Two equal rooms joined by two doors

The hard box 0 < x < 4, 0 < y < 5 has a thin hard wall at x = 2, open for 0 < y < 2 and 3 < y < 4. Bound the lowest levels of the continuum −∇².

Bounds, including those on the lowest level's shift, are rounded outwards (lower ones down, upper ones up). Gaps and the shift come from the printed numbers.

Without the wall, the first levels are 41π²/400 = 1.012 and 89π²/400 = 2.196. With the doors shut, the first is 29π²/100 = 2.86219. At energy E, the mode sin qy with q = mπ/5 has κ = √(q² − E), and with unit value at the wall and zero at both ends, its slope drops there by D = 2κ coth 2κ.

Weinstein's method lowers the levels by relaxing ψ = 0 on the wall to the single condition ∫gψ dy = 0. Take g = 12 on (2, 2.25), 4 on (2.25, 2.75), 7 on (2.75, 3), 5 on (4, 4.25) and 1 on (4.25, 5), so that G = ∫g sin qy dy = [12 cos(2q) − 8 cos(9q/4) + 3 cos(11q/4) − 7 cos(3q) + 5 cos(4q) − 4 cos(17q/4) − cos(5q)]/q. At E = 1.97:

m | κ | D | G | G²/D ≤
1 | 1.25508i | −3.432 | 7.432 | −16.09
2 | 0.6252i | 0.4149 | −0.872 | 1.84
3 | 1.258 | 2.549 | −3.823 | 5.74
4 | 2.085 | 4.172 | −2.510 | 1.52
5 | 2.8106 | 5.621 | 4.582 | 3.74
6 | 3.499 | 6.998 | 0.860 | 0.11
7 | 4.1683 | 8.337 | −1.586 | 0.31
8 | 4.8266 | 9.653 | −0.360 | 0.02
9 | 5.478 | 10.96 | −1.743 | 0.28
10 | 6.124 | 12.25 | 1.432 | 0.17

The later terms add at most 2.23, for a total of at most −0.13. A negative total means that the constraint removes the one level below E, so λ₁ ≥ 1.97. From above, let ψ solve −∇²ψ = Eψ in each room. Across the doors it is piecewise linear, with 0 at the ends and 3 at 1, 3 at 1.5 and 1 at 3.5. Its transform is F = [3 sin(q) + 6 sin(3q/2) − 6 sin(2q) − 2 sin(3q) + 4 sin(7q/2) − 2 sin(4q)]/q². At E = 2.1:

m | κ | D | F | F²D ≤
1 | 1.30584i | −4.4583 | 2.7091 | −32.72
2 | 0.7217i | 0.1849 | 2.727 | 1.38
3 | 1.2054 | 2.450 | 2.461 | 14.84
4 | 2.0534 | 4.109 | 0.8814 | 3.20
5 | 2.7874 | 5.575 | −1.013 | 5.73
6 | 3.4803 | 6.961 | −0.5572 | 2.17
7 | 4.1526 | 8.305 | −0.133 | 0.15
8 | 4.813 | 9.626 | −0.020 | 0.01
9 | 5.466 | 10.93 | 0.473 | 2.45
11 | 6.758 | 13.52 | −0.316 | 1.36

The modes that the table skips have F = 0. The later terms add at most 1.14, for a total of at most −0.29. This has the sign of ∫|∇ψ|² − Eψ², so λ₁ ≤ 2.1. With several functions of each kind the sums become matrices, whose negative eigenvalues count the levels. The first row below starts afresh, with a constant g on each piece of wall and a single hat function in each door, and later rows subdivide these, most finely near the wall's tips. Levels that the first row already fixes to within 0.05% are left out.

functions g, ψ | λ₁ | λ₂ | λ₃ | λ₅ | λ₁'s gap/shift | time
2, 2 | 1.91 to 2.20 | 2.56 to 2.87 | 2.86 to 3.09 | 5.13 to 5.39 | 34% | 0.1 s
7, 6 | 1.978 to 2.053 | 2.862 to 2.863 | 2.87 to 3.00 | 5.234 to 5.333 | 8.8% | 0.1 s
14, 13 | 2.002 to 2.021 | 2.862 to 2.863 | 2.918 to 2.948 | 5.247 to 5.264 | 2.2% | 0.2 s
31, 30 | 2.0098 to 2.0115 | 2.862 to 2.863 | 2.930 to 2.934 | 5.252 to 5.254 | 0.20% | 0.4 s

The shift of λ₁ from the shut room is 0.8506 to 0.8524, and the table divides by the first. This shift is also the splitting from the lowest odd state, since that ignores the doors.